A particle in a convex hexagon

The vertices are A(0, 0), B(3, 0), C(4, 1), D(4, 4), E(1, 4) and F(0, 2). Bound the lowest eigenvalue λ of the continuum −∇² with hard walls.

Bounds are rounded outwards (lower ones down, upper ones up), and mean energies are rounded up. Gaps and errors come from the printed bounds.

Each side has a linear function d that vanishes on it, and a point's distance from it is d/|∇d|.

side | function | length | value at (2, 2) | length/distance
AB | d₁ = y | 3 | 2 | 3/2
BC | d₂ = y + 3 − x | √2 | 3 | 2/3
CD | d₃ = 4 − x | 3 | 2 | 3/2
DE | d₄ = 4 − y | 3 | 2 | 3/2
EF | d₅ = 2x + 2 − y | √5 | 4 | 5/4
FA | d₆ = x | 2 | 2 | 1

The area is S = 14.5, the perimeter P = 14.6503, and the last column adds up to Q = 7.4167. As d₁ + 2d₃ + d₅ = 10, the inradius is R ≤ 10/(1 + 2 + √5) ≤ 1.910. With j = 2.4048255… the first zero of J₀, the classical inequalities for convex regions give:

name | inequality | bound
Hersch | λ ≥ (π/2R)² | 0.6763
Makai | λ ≥ (πP/4S)² | 0.6297
Faber–Krahn | λ ≥ πj²/S | 1.252
Pólya–Szegő | λ ≤ j²Q/2S | 1.480
Pólya | λ ≤ (πP/2S)² | 2.519

Next, |∇ψ|² = (∂yψ)² + (∂xψ)². The longest chords in these directions are 4×(0, 1) (between E and (1, 0)) and 4×(1, 0) (between F and (4, 2)). On a chord t×v, the squared derivative along v costs at least π²/t², so λ ≥ π²(1/16 + 1/16) ≥ 1.233.

Barta's bound is the infimum of −∇²φ/φ for a positive φ. With φ = d₁ d₃ d₄^0.9 d₅^0.3 d₆^0.7 that ratio is

0.09/d₄² + 1.05/d₅² + 0.21/d₆² + 1.8/(d₁d₄) + 0.6/(d₁d₅) + 1.2/(d₃d₅) + 1.4/(d₃d₆) − 0.54/(d₄d₅) − 0.84/(d₅d₆).

Exact Bernstein coefficients on 11 triangles show it to be at least 0.99. At (2.1, 2), where d = (2, 2.9, 1.9, 2, 4.2, 2.1), it is 0.9928. This bound is below Faber–Krahn's.

Crouzeix–Raviart elements prove λ₂ ≥ 3.07, so Temple's bound is mean − variance/(3.07 − mean). The trial states are d₁d₂d₃d₄d₅d₆ times a polynomial. The mean energy and variance below belong to the polynomial that is best for Temple, and Rayleigh's upper bound has its own.

degree | terms | mean | variance | Temple | Rayleigh | gap/Rayleigh | time
0 | 1 | 1.427 | 0.752 | 0.969 | 1.427 | 32% | 9 ms
1 | 3 | 1.4421 | 0.763 | 0.973 | 1.394 | 30% | 10 ms
2 | 6 | 1.493 | 0.6973 | 1.050 | 1.349 | 22% | 10 ms
4 | 15 | 1.749 | 0.736 | 1.191 | 1.335 | 11% | 20 ms
6 | 28 | 1.785 | 0.7042 | 1.236 | 1.332 | 7.2% | 40 ms
8 | 45 | 1.782 | 0.680 | 1.254 | 1.3299 | 5.7% | 60 ms

Lehmann–Goerisch with 626 quintic finite-element functions gives 1.328604 ≤ λ ≤ 1.328607. Measured from the latter, Temple's error at degree 8 is about 58 times Rayleigh's. At F, with 153.4°, ψ grows as r^1.17, but these polynomials as r².